Two-mode Rabi model with a Kerr term: lowest level of a sector

A doublet (σz = ±1, σ₊ = σ₋† = |↑⟩⟨↓|) couples to untruncated oscillators a and b. In units of a's quantum,
H = a†a + 0.75b†b + 1.5σz + 0.1a†²a² + 0.4(ab + a†b†)(σ₊ + σ₋).
Enclose the lowest energy E among the states that H connects to |0,0,↓⟩ (no quanta in a, none in b).

Bounds are rounded outwards (lower ones down, upper ones up). Gaps, misses and percentage errors come from the printed numbers.

abσ₊ annihilates |0,0,↓⟩, and a†b†σ₊ and a†b†σ₋ alternately generate |0,0,↓⟩, |1,1,↑⟩, |2,2,↓⟩, |3,3,↑⟩, |4,4,↓⟩, …. In this chain d(n) = ⟨n|H|n⟩ and β(n) = ⟨n−1|H|n⟩², counting sites from 0.
|2j,2j,↓⟩: d(2j) = 2j + 0.75(2j) − 1.5 + 0.1(2j)(2j−1) = 0.4j² + 3.3j − 1.5, β(2j) = 0.16(2j)².
|2j+1,2j+1,↑⟩: d(2j+1) = (2j+1) + 0.75(2j+1) + 1.5 + 0.1(2j+1)(2j) = 0.4j² + 3.7j + 3.25, β(2j+1) = 0.16(2j+1)².
Thus d = −1.5, 3.25, 2.2, 7.35, 6.7, 12.25, 12, 17.95, … and β = 0, 0.16, 0.64, 1.44, 2.56, 4, 5.76, 7.84, ….

For any weight q > 0, a link can lower the energy by at most qψ(n)² + (β/q)ψ(n−1)², by a completed square. So H ≥ diag R, with R(n) = d(n) − q(n) − β(n+1)/q(n+1) and q(0) = 0. The weights q(2j) = 2j and q(2j+1) = 2.5(2j+1) give
R(2j) = 0.4j² + 3.3j − 1.5 − 2j − 0.064(2j+1) = 0.4j² + 1.172j − 1.564,
R(2j+1) = 0.4j² + 3.7j + 3.25 − 2.5(2j+1) − 0.16(2j+2) = 0.4j² − 1.62j + 0.43.
So R = −1.564, 0.43, 0.008, −0.79, 2.38, … and E ≥ R(0) = −1.564.

Now keep sites 0 to 3 exact. For the tail, q(2j) = 1.6(2j) and q(2j+1) = 1.6(2j+1) give
R(2j) = 0.4j² + 3.3j − 1.5 − 1.6(2j) − 0.1(2j+1) = 0.4j² − 0.1j − 1.6,
R(2j+1) = 0.4j² + 3.7j + 3.25 − 1.6(2j+1) − 0.1(2j+2) = 0.4j² + 0.3j + 1.45.
Beyond site 3, R(n) ≥ R(4) = −0.2 ≥ x = −1.5349, so there the pivots of H − x, eliminated inwards by p(n) = d(n) − x − β(n+1)/p(n+1), are at least q(n). From q(4) = 6.4, rounding down:
p(3): 8.8849 − 2.56/6.4 → 8.4849
p(2): 3.7349 − 1.44/8.4849 → 3.5651
p(1): 4.7849 − 0.64/3.5651 → 4.6053
p(0): 0.0349 − 0.16/4.6053 → 0.0001
All are positive, so E ≥ −1.5349. The state ψ = (100, −9, 2) has Σψ² = 10085 and Σdψ² = −15000 + 263.25 + 8.8 = −14727.95, and the links subtract 2(900√0.16 + 18√0.64) ≥ 748.8, so ⟨H⟩ ≤ (−14727.95 − 748.8)/10085 ≤ −1.5346.

The coupling lowers the level by S = d(0) − E ≈ 0.0347. Each row is a separate certificate, whose pivots keep more digits than the worked ones.
last site kept | lower (pivots) | upper (chain cut there) | gap/S | time
1 | −1.5349 | −1.5334 | 0.043 | 3 ms
2 | −1.53480 | −1.53468 | 0.0035 | 3 ms
3 | −1.5347432 | −1.5347402 | 8.6e-5 | 3 ms
4 | −1.53474266 | −1.53474250 | 4.6e-6 | 3 ms
5 | −1.5347425956 | −1.5347425916 | 1.2e-7 | 4 ms

The bound −1.564 misses by 84% of S, of which 53% is ⟨R⟩ − R(0) and 47% the dropped squares. Uncertified, ⟨a†a⟩ ≈ 0.00826, ⟨b†b⟩ ≈ 0.00826 and ⟨σz⟩ ≈ −0.985.

Second-order perturbation theory about site 0 gives −1.5 − 0.16/4.75 ≈ −1.533684, which is too high by 3.1% of S. Fourth order adds (0.16/4.75²)(0.16/4.75 − 0.64/3.7) ≈ −0.000988, and the sum, −1.534672, is too high by 0.20% of S. Without the odd links (rotating-wave approximation) the lowest level is the unpaired |0,0,↓⟩, at −1.5, which is too high by 100% of S.

With the couplings scaled by λ, new round weights, and the miss and S taken from each row's upper bound:
λ | bound from the least R | E | its miss/S
0.25 | −1.50400 | [−1.50211, −1.50210] | 90%
0.5 | −1.51600 | [−1.50849, −1.50848] | 89%
1.5 | −1.6440 | [−1.5818, −1.5817] | 76%
2 | −1.820 | [−1.657, −1.656] | 105%
3 | −2.950 | [−2.209, −2.208] | 105%